Saturation field of competing exchange on the simplex-decorated martini lattice, J = (0.4, 1, 1, 0.6, −1)

Spins 1/2 sit on the infinite martini lattice with every site replaced by a fully connected group of sites, one for each of its bonds. Its 2D cell has twelve sites (A1 to A3, B1 to B6, C1 to C3), and C2(0,−1) is C2 shifted by (0,−1) cells. Each cell's 18 bonds form five symmetry classes:
class 1, J₁ = 0.4: A1–B1, A1–B3, A2–B2, A2–B4, A3–B5, A3–B6 (making three-site paths)
class 2, J₂ = 1: B1–B3, B2–B4, B5–B6 (making dimers)
class 3, J₃ = 1: C1–C2, C1–C3, C2–C3 (making triangles)
class 4, J₄ = 0.6: B1–B2, B3–B5, B4–B6 (making dimers)
class 5, J₅ = −1: A1–C2(0,−1), A2–C1, A3–C3(−1,0) (making dimers)
H = Σ J Sᵢ·Sⱼ − h Σ Sᶻᵢ counts each bond once, with ħ = 1. Bound h*, the least h at which the fully polarized state is a ground state.

Bounds are rounded outwards (lower ones down, upper ones up), and a tiny safety margin can shift even round values. Gaps come from the printed bounds.

Let p₁, p₂, p₃, p₄, p₅ average the singlet projector Π = 1/4 − S·S by class, and n average ν = 1/2 − Sᶻ. A cell's energy exceeds the polarized state's by −2.4 p₁ − 3p₂ − 3p₃ − 1.8 p₄ + 3p₅ + 12hn. Since 0 ≤ Πᵢⱼ ≤ νᵢ + νⱼ, and the antiferromagnetic couplings sum to 0.8 at A1, 2 at B1 and 2 at C1, h* ≤ 2.

Give a magnon, or one flipped spin, the amplitudes u = 0, 0, 0, −1, 1, 1, −1, −1, 1, 0, 0, 0 on A1, A2, A3, B1, B2, B3, B4, B5, B6, C1, C2, C3 in every cell. A bond's Π is then (Δu)²/2, and by class Σ(Δu)² is 6 × 1² = 6, 3 × 2² = 12, 0, 3 × 2² = 12 and 0. So h* ≥ (0.4 × 6 + 12 + 0.6 × 12)/(2 × 6) = 9/5 = 1.8.

A search for compact bound states of two, three or four magnons found none that beats one magnon.

Spread the coefficients of −2.4 p₁ − 3p₂ − 3p₃ − 1.8 p₄ + 3p₅ + 12hn over a cluster to make an operator W, perhaps with added terms whose weights cancel over equivalent places. If W ≥ 0, then summing its symmetry copies shows that no state lies below the polarized one, so h* ≤ h. Here is one of 12 clusters tried with tuned weights, the best trade-off of bound and simplicity in its size range:
I, A1 with its three neighbours and four further sites: A1, C2(0,−1), B1, B3, C1(0,−1), C3(0,−1), B2, B5
The table has the best h at which a search by Newton's method certified each, to 0.001, with the number of free weights in brackets.
cluster | sites | equal weights | tuned weights | added pair terms | added three-site terms | gap relative to 1.800 | seconds
I | 8 | 2.737 | 1.801 (3) | 1.801 (5) | 1.801 (6) | 0.056% | 0.7

At h = 1.81, number the sites of I from 1 to 8 and share out these weights evenly:
Π, class 1, total −2.4: −2.4 over 1–3, 1–4
Π, class 2, total −3: −3 over 3–4
Π, class 3, total −3: −2 over 2–5, 2–6; −1 over 5–6
Π, class 4, total −1.8: −1.8 over 3–7, 4–8
Π, class 5, total 3: 3 over 1–2
ν, A sites, total 5.43: 5.43 over 1
ν, B sites, total 10.86: 9.06 over 3, 4; 1.8 over 7, 8
ν, C sites, total 5.43: 1.33 over 2; 4.1 over 5, 6
With 1 to 6 flipped spins, W's lowest levels are 0.015, 0.51, 1.1, 2.8, 5.0, 8.5, and no other sector of flipped spins goes below the least of them. Interval Cholesky factorization proves W ≥ 0.014 outside the polarized state, where it vanishes, so h* ≤ 1.81. The table's 1.801 comes from a separate certificate at that h, with the weights tuned to seven decimals.

The best upper bound is the table's entry for I with tuned weights, whose certificate isn't printed. So 1.800 ≤ h* ≤ 1.801. The two sides are only 0.001 apart.